Pair creation of bosons on a graph of six sites and seven bonds

The a are boson annihilation operators. Enclose the lowest eigenvalue E₀ of
  (a) H = 5a₁†a₁ + 5a₂†a₂ + 5a₃†a₃ + 5a₄†a₄ + 5a₅†a₅ + 5a₆†a₆ + (a₁a₂ + a₁a₃ + a₂a₄ + a₃a₄ + a₃a₅ + a₄a₅ + a₄a₆ + h.c.)
  (b) H = 8a₁†a₁ + 8a₂†a₂ + 8a₃†a₃ + 6a₄†a₄ + 6a₅†a₅ + 8a₆†a₆ + (a₁a₂ − 2a₁a₃ − 2a₂a₄ + a₃a₄ + 2a₃a₅ − 2a₄a₅ + a₄a₆ + h.c.)

Bounds are rounded outwards (lower ones down, upper ones up). Percentages come from the rounded numbers as printed.

(a) Write |A|² for A†A, and share each pair term between the squares of its two sites:
  |8a₁ + a₂† + a₃†|² = 2 + 64a₁†a₁ + a₂†a₂ + a₃†a₃ + (8a₁a₂ + 8a₁a₃ + a₃†a₂ + h.c.)
  |a₁† + 8a₂ + a₄†|² = 2 + a₁†a₁ + 64a₂†a₂ + a₄†a₄ + (8a₁a₂ + a₄†a₁ + 8a₂a₄ + h.c.)
  |a₁† + 8a₃ + a₄† + a₅†|² = 3 + a₁†a₁ + 64a₃†a₃ + a₄†a₄ + a₅†a₅ + (8a₁a₃ + a₄†a₁ + a₅†a₁ + 8a₃a₄ + 8a₃a₅ + a₅†a₄ + h.c.)
  |a₂† + a₃† + 8a₄ + a₅† + a₆†|² = 4 + a₂†a₂ + a₃†a₃ + 64a₄†a₄ + a₅†a₅ + a₆†a₆ + (a₃†a₂ + 8a₂a₄ + a₅†a₂ + a₆†a₂ + 8a₃a₄ + a₅†a₃ + a₆†a₃ + 8a₄a₅ + 8a₄a₆ + a₆†a₅ + h.c.)
  |a₃† + a₄† + 8a₅|² = 2 + a₃†a₃ + a₄†a₄ + 64a₅†a₅ + (a₄†a₃ + 8a₃a₅ + 8a₄a₅ + h.c.)
  |a₄† + 8a₆|² = 1 + a₄†a₄ + 64a₆†a₆ + (8a₄a₆ + h.c.)
Subtracting these from H with weights 1/16, 1/16, 1/16, 1/16, 1/16, 1/16 leaves R, where
  16R = −14 + 14a₁†a₁ + 14a₂†a₂ + 13a₃†a₃ + 12a₄†a₄ + 14a₅†a₅ + 15a₆†a₆ − (2a₄†a₁ + a₅†a₁ + 2a₃†a₂ + a₅†a₂ + a₆†a₂ + a₄†a₃ + a₅†a₃ + a₆†a₃ + a₅†a₄ + a₆†a₅ + h.c.).
Its quadratic part is diagonally dominant, hence nonnegative, so E₀ ≥ −7/8 = −0.875.

For an upper bound, take (10 − a₁†a₂† − a₁†a₃† − a₂†a₄† − a₃†a₄† − a₃†a₅† − a₄†a₅† − a₄†a₆†)|0⟩. With amplitudes v₀ and vᵢⱼ, pair couplings g and frequencies ω, the energy is 2v₀Σ gᵢⱼvᵢⱼ + Σ (ωᵢ + ωⱼ)vᵢⱼ² over the squared norm. So ⟨H⟩ = [20·(−7) + 10 + 10 + 10 + 10 + 10 + 10 + 10]/107 = −70/107 ≤ −0.6542.

Hence −0.875 ≤ E₀ ≤ −0.6542, a gap of 34% of the trial energy's depth below the vacuum (at 0). Numerically (uncertified) E₀ ≈ −0.7399, so the lower bound has 61% of the slack.

(b) Take
  |14a₁ + a₂† − 2a₃†|² = 5 + 196a₁†a₁ + a₂†a₂ + 4a₃†a₃ + (14a₁a₂ − 28a₁a₃ − 2a₃†a₂ + h.c.)
  |a₁† + 14a₂ − 2a₄†|² = 5 + a₁†a₁ + 196a₂†a₂ + 4a₄†a₄ + (14a₁a₂ − 2a₄†a₁ − 28a₂a₄ + h.c.)
  |−2a₁† + 14a₃ + a₄† + 2a₅†|² = 9 + 4a₁†a₁ + 196a₃†a₃ + a₄†a₄ + 4a₅†a₅ − (28a₁a₃ + 2a₄†a₁ + 4a₅†a₁ − 14a₃a₄ − 28a₃a₅ − 2a₅†a₄ + h.c.)
  |−2a₂† + a₃† + 10a₄ − 2a₅† + a₆†|² = 10 + 4a₂†a₂ + a₃†a₃ + 100a₄†a₄ + 4a₅†a₅ + a₆†a₆ − (2a₃†a₂ + 20a₂a₄ − 4a₅†a₂ + 2a₆†a₂ − 10a₃a₄ + 2a₅†a₃ − a₆†a₃ + 20a₄a₅ − 10a₄a₆ + 2a₆†a₅ + h.c.)
  |a₃† − a₄† + 5a₅|² = 2 + a₃†a₃ + a₄†a₄ + 25a₅†a₅ − (a₄†a₃ − 5a₃a₅ + 5a₄a₅ + h.c.)
  |a₄† + 14a₆|² = 1 + a₄†a₄ + 196a₆†a₆ + (14a₄a₆ + h.c.)
Subtracting these from H with weights 1/28, 1/28, 1/28, 1/20, 1/5, 1/28 leaves R, where
  140R = −226 + 115a₁†a₁ + 107a₂†a₂ + 85a₃†a₃ + 82a₄†a₄ + 92a₅†a₅ + 133a₆†a₆ + (20a₄†a₁ + 20a₅†a₁ + 24a₃†a₂ − 28a₅†a₂ + 14a₆†a₂ + 28a₄†a₃ + 14a₅†a₃ − 7a₆†a₃ − 10a₅†a₄ + 14a₆†a₅ + h.c.).
Its quadratic part is diagonally dominant, hence nonnegative, so E₀ ≥ −113/70 ≥ −1.6143.

For an upper bound, take (15 − a₁†a₂† + 2a₁†a₃† + 2a₂†a₄† − a₃†a₄† − 2a₃†a₅† + 2a₄†a₅† − a₄†a₆†)|0⟩. So ⟨H⟩ = [30·(−19) + 16 + 16·4 + 14·4 + 14 + 14·4 + 12·4 + 14]/244 = −151/122 ≤ −1.2377.

Hence −1.6143 ≤ E₀ ≤ −1.2377, a gap of 30% of the trial energy's depth below the vacuum (at 0). Numerically E₀ ≈ −1.4728, so the upper bound has 62% of the slack.